A moment bootstrap for the Hubbard model on the Lieb ladder at n = 1

Spin-½ electrons move on an infinite one-dimensional lattice with sites A, B, C, D and E in each cell. Each cell's bonds, with the far end's cell offset in brackets, are of two types:
  α: A–C, B–D, C–A(1), D–B(1)
  β: A–E, B–E
Coordination numbers are 3 for A and B, and 2 for C, D and E.

  H = −Σ_bonds t T_ij + Σ_sites (U/2) q_i²,

with T_ij = Σ_σ (c†_iσ c_jσ + h.c.) and q_i = n_i − 1. Here t = 1 and U = 4. There is n = 1 electron per site, and e is the ground-state energy per site. Which families of operators raise the lower bound on e most?

Bounds on e are rounded outwards (lower ones down, upper ones up), and a tiny safety margin can shift even round values. Gaps and percentages come from the rounded bounds.

For any operators O_a, the matrix ⟨O_a† O_b⟩ is positive semidefinite. The expectation values (moments) of a ground state averaged over the symmetries of H, particle–hole included, obey this. So the least energy of all symmetric moments that do, and that have the given density, is a lower bound, which a sum of squares certifies. Sites are named by position, so B1 is site B of cell 1. The equations of motion
  [c↑(A1), H] = −[c↑(C0) + c↑(C1) + c↑(E1)] + 4(n↓(A1) − ½) c↑(A1),
  [c↑(C0), H] = −[c↑(A0) + c↑(A1)] + 4(n↓(C0) − ½) c↑(C0),
  [c↑(E0), H] = −[c↑(A0) + c↑(B0)] + 4(n↓(E0) − ½) c↑(E0)
suggest which O to try.

Positive density matrices on single bonds, kept throughout, give e ≥ −1.6001. At that optimum the amplitudes g = ⟨c†_i↑ c_j↑⟩ around site A have Σg² = 3 × 0.4616² ≈ 0.639, above Pauli's limit ⟨n↑⟩(1 − ⟨n↑⟩) = 0.500 × 0.500 ≈ 0.250. Operators are taken from windows: those of radius 0 to 3, counted in bonds, around the sites A0 C0 hold 2, 5, 9 and 15 sites. Taking as O every c_i and c†_i in the largest window gives −1.1535. That optimum has Σg² = 3 × 0.2745² ≈ 0.226. The site is empty, spin up, spin down or doubly occupied with probabilities 0.041, 0.459, 0.459 and 0.041, for which Cauchy–Schwarz allows 0.459(√0.041 + √0.041)² ≈ 0.075, so no state has these moments. Adding b_iσ = (2n_i,−σ − 1)c_iσ gives −0.7595. With windows of radius 0, 1, 2 and 3 this bound is −1.6001, −0.8450, −0.7718 and −0.7595.

Upper bounds come from trial states. Uncorrelated sites, filled at random so as to minimize just the on-site terms, have energy 0. A Hartree–Fock state (local spins up to 0.39, a net spin of 0.10 per site) gives e ≤ −0.5461. Matrix-product states of bond dimension 16, 40 and 100 give e ≤ −0.6155, −0.6235 and −0.6261, the last with Sᶻ = 1/2 per cell. A gap is the distance from a lower bound to −0.6261, relative to the energy 0.6261 gained over the uncorrelated sites.

Each round now tries every remaining family and keeps the best. One-site operators fill the window of radius 3, and the others that of radius 2, which has 8 bonds. Here a pair i, j is a bond; a triple i, j, k is any three connected sites; l is two bonds from i; S is the spin. Adjoints and all spin components are included. The 3-site ρ is the density matrix of the sites A0 B0 E0, A0 C0 E0, A0 C0 A1 and C0 A1 C1. A ground state also has ⟨[H, O]⟩ = 0, which is tried for number-conserving O of low degree whose equation needs no new moments. Trials above a size limit were skipped. Each entry is the rise of the rounded lower bound, in percent of the distance 0.1334 from −0.7595 to the upper bound, and 0 stands for anything under 0.05.
family | new moments at first | round 1 | round 2 | round 3 | round 4 | round 5
{n_i, n_i², S_i, c†_i c_j} | 173 | 0 | 0 | 0 | 0 | not tried
{c_i c_i, c_i c_j} | 58 | 0 | 0 | 0 | 0 | 0.1
q_i c_j | 98 | 16.3 | 0.5 | 0.4 | 0.4 | not tried
S_i c_j | 118 | 55.2 | kept | kept | kept | kept
c†_i c_j c_j | 97 | 4.6 | 0.4 | 0.4 | 0.5 | not tried
S_i S_j | 44 | 0 | 0 | 0 | 0 | 0
{c†_i b_j, b†_i b_j} | 253 | 0 | 0 | 0 | 0 | not tried
S_i b_j | 118 | 22.3 | 8.1 | kept | kept | kept
c†_i c_j c_k | 648 | 9.7 | 6.1 | 4.3 | 1.4 | kept
q_i q_j c_k | 324 | 0 | 0 | 0.1 | 0.3 | not tried
c_i c_l | 49 | 0 | 0 | 0 | 0 | 0
q_i c_l | 141 | 2.5 | 0.2 | 0.2 | 0.3 | not tried
3-site ρ | 116 | 9.1 | 4.0 | 5.5 | kept | kept
⟨[H, O]⟩ = 0 | 0 | 0 | 0 | 0 | 0.3 | 0.9
Once c†_i c_j c_k is in, the gain from ⟨[H, O]⟩ = 0 grows from 0.3% to 0.9%. Most of what q_i c_j offered in round 1 is also supplied by S_i c_j.

In the ladder each row adds to those above it. The last columns are some uncertified means at one optimum. Sums and limits use their unrounded values.
added | moments | largest matrix | seconds for this solve alone | lower bound | gap | q_i² on A and B | T_ij on α | T_ij on β | S_i·S_j on α | S_i·S_j on β | Σg² | its Cauchy–Schwarz limit
bonds only | 15 | 4 | <0.1 | −1.6001 | 156% | 0.308 | 1.846 | 1.846 | −0.519 | −0.519 | 0.639 | 0.213
c_i | 24 | 15 | <0.1 | −1.1535 | 84% | 0.082 | 1.098 | 1.098 | −0.688 | −0.688 | 0.226 | 0.075
b_i | 53 | 30 | <0.1 | −0.7595 | 21% | 0.229 | 0.942 | 0.929 | −0.459 | −0.459 | 0.165 | 0.176
S_i c_j | 171 | 46 | <0.1 | −0.6859 | 9.6% | 0.240 | 0.919 | 0.904 | −0.270 | −0.256 | 0.157 | 0.182
S_i b_j | 364 | 62 | 0.2 | −0.6751 | 7.8% | 0.252 | 0.921 | 0.916 | −0.269 | −0.263 | 0.158 | 0.188
3-site ρ | 449 | 62 | 0.2 | −0.6678 | 6.7% | 0.255 | 0.920 | 0.908 | −0.260 | −0.252 | 0.157 | 0.190
c†_i c_j c_k | 1495 | 116 | 3 | −0.6659 | 6.4% | 0.253 | 0.916 | 0.906 | −0.261 | −0.254 | 0.156 | 0.189
⟨[H, O]⟩ = 0 | 1495 | 116 | 3 | −0.6647 | 6.2% | 0.259 | 0.919 | 0.902 | −0.262 | −0.253 | 0.156 | 0.192
A spin with three neighbours has Σ_j S_i·S_j ≥ −1.25. In the row 'b_i', site A holds a spin with probability 0.772, which allows −0.965, yet the sum is −1.377. The later rows respect this to 0.01 at that site.

From the bound −0.6647 after round 5, leaving out c_i costs 0.0885; b_i costs 0.0558; S_i c_j costs 0.0445; S_i b_j costs 0.0079; 3-site ρ costs 0.0038; c†_i c_j c_k costs 0.0027; ⟨[H, O]⟩ = 0 costs 0.0012.

The gap 0.0386 of the best bound splits among the terms of H by the difference of their uncertified means:
term | coefficient per site | mean in the bound | in the best trial state | part of the gap
q_i² on A and B | 0.8 | 0.2591 | 0.2466 | −0.0100
q_i² on C and D | 0.8 | 0.1878 | 0.1844 | −0.0027
q_i² on E | 0.4 | 0.1851 | 0.1809 | −0.0017
T_ij on α bonds | −0.8 | 0.9194 | 0.8728 | 0.0373
T_ij on β bonds | −0.4 | 0.9016 | 0.8627 | 0.0156
These approximate parts add up to 0.0385.

Result: −0.6647 ≤ e ≤ −0.6261, a gap of 6.2%. The best mean-field energy found, −0.5461, is too high by 0.0800 to 0.1186.